Coupled CH₃ tops in dimethylphosphine

In dimethylphosphine (SMILES CPC), top 1 is a CH₃ on P and top 2 a CH₃ on P. Let φᵢ be top i's angle from the potential's minimum, right-handed about the bond that points out to it. With pᵢ = −i∂/∂φᵢ, yᵢ = 1 − cos 3φᵢ and sᵢ = sin 3φᵢ, the model on the torus is, in cm⁻¹,

H = 5.7p₁² + 5.7p₂² − 0.5p₁p₂ + 401y₁ + 401y₂ + 37y₁y₂ − 32s₁s₂.

The potential was fitted to MP2/def2-TZVP energies of relaxed structures (rms error 7 cm⁻¹), and the kinetic terms come from the moments of inertia; the rounded numbers define H. Each pᵢ is conserved modulo 3. Let E(σ₁,σ₂) be the lowest level with pᵢ ≡ σᵢ, and bound E(0,0), E(1,0), E(1,1) and E(1,−1) well enough to order them. All claims are about this model, not about experiment.

Bounds, including derived ones and the separated tops' levels, are rounded outwards (lower ones down, upper ones up), unless marked ≈. The percentage comes from the printed numbers.

First separate the tops, using −0.5p₁p₂ ≥ −0.25(p₁² + p₂²), 37y₁y₂ ≥ 0 and −32s₁s₂ ≥ −16(s₁² + s₂²). Then H ≥ h₁ + h₂, with h₁ = 5.45p₁² + 401y₁ − 16s₁² and h₂ the same for top 2. Plane waves with a bounded tail give their two lowest levels from below: h₁ has 92.689 and 272.647 for σ = 0, and 92.689 and 272.637 for σ = ±1. The sum of the two tops' lowest levels bounds a sector's lowest level. The smaller sum with one top excited, β, bounds its next level.

sector | separable bound | β
(0,0) | 185.378 | 365.336
(1,0) | 185.378 | 365.326
(1,1) | 185.378 | 365.326
(1,−1) | 185.378 | 365.326

Against the upper bound E(0,0) ≤ 196.770723 found below, this is 11.4 too low (5.8% of E(0,0), in 300 ms), whereas the product state closest to the last Ritz vector below gives E(0,0) ≤ 196.789, 0.018 higher. Switching on one coupling at a time (uncertified), −0.5p₁p₂ moves the level by −0.046 and leaves a slack of 4.2; 37y₁y₂ moves the level by 0.59 and leaves a slack of 0.59; −32s₁s₂ moves the level by −0.12 and leaves a slack of 6.6.

In waves with pᵢ = σᵢ + 3kᵢ, the diagonal is the kinetic energy plus 839, and the elements for a step in (p₁, p₂) are −219 for ±(3, 0), −219 for ±(0, 3), 17.25 for ±(3, 3) and 1.25 for ±(3, −3). Keep |kᵢ| ≤ M. The Ritz vector's mean and variance, evaluated exactly, go into Temple's inequality with β. In the table it first beats the separable bound at M = 3, where it is 197.286 − 538.88/(365.336 − 197.286) ≈ 194.08 for E(0,0). Differences between sectors are taken before the levels' bounds are rounded.

M | E(0,0) | E(1,0) − E(0,0) | E(1,1) − E(1,−1) | time
1 | [−209, 288] | [−522, 500] | [−558, 562] | 6 ms
2 | [165, 207] | [−43, 42] | [−47, 48] | 10 ms
3 | [194.0, 197.3] | [−3.8, 3.4] | [−4.6, 4.6] | 30 ms
4 | [196.66, 196.79] | [−0.16, 0.13] | [−0.21, 0.21] | 90 ms
5 | [196.7689, 196.7709] | [−0.0028, 0.0023] | [−0.0044, 0.0044] | 70 ms
6 | [196.770705, 196.770724] | [0.000196, 0.000247] | [−4.8×10⁻⁵, 4.8×10⁻⁵] | 100 ms
7 | [196.770722, 196.770723] | [0.00022759, 0.00022788] | [−3.0×10⁻⁷, 3.0×10⁻⁷] | 100 ms
8 | [196.770722, 196.770723] | [0.00022778, 0.00022779] | [−1.6×10⁻⁹, 0.7×10⁻⁹] | 100 ms
9 | [196.770722, 196.770723] | [0.00022778, 0.00022779] | [−4.788×10⁻¹⁰, −4.736×10⁻¹⁰] | 200 ms
10 | [196.770722, 196.770723] | [0.00022778, 0.00022779] | [−4.7621×10⁻¹⁰, −4.7620×10⁻¹⁰] | 400 ms

The sign of E(1,0) − E(0,0) is fixed at M = 6 and the sign of E(1,1) − E(1,−1) is fixed at M = 9. The last row's bounds also put E(1,1) − E(1,0) in [0.00022778, 0.00022779], so the order in dimethylphosphine is E(0,0) < E(1,0) < E(1,1) < E(1,−1). The splitting E(1,0) − E(0,0) is 6.8286 to 6.8290 MHz. For independent tops the splittings would add; here the mean of E(1,±1) departs from that by an amount in [3.60×10⁻¹⁰, 3.61×10⁻¹⁰]. Alone, and uncertified, −0.5p₁p₂ would make E(1,1) − E(1,−1) equal to −6.9×10⁻¹⁰, and −32s₁s₂ to 9.2×10⁻¹³.

Gaps and ratios use the printed bounds unless stated. Intermediate decimals and uncertified values are each rounded from full precision. The conclusions use the row M = 10.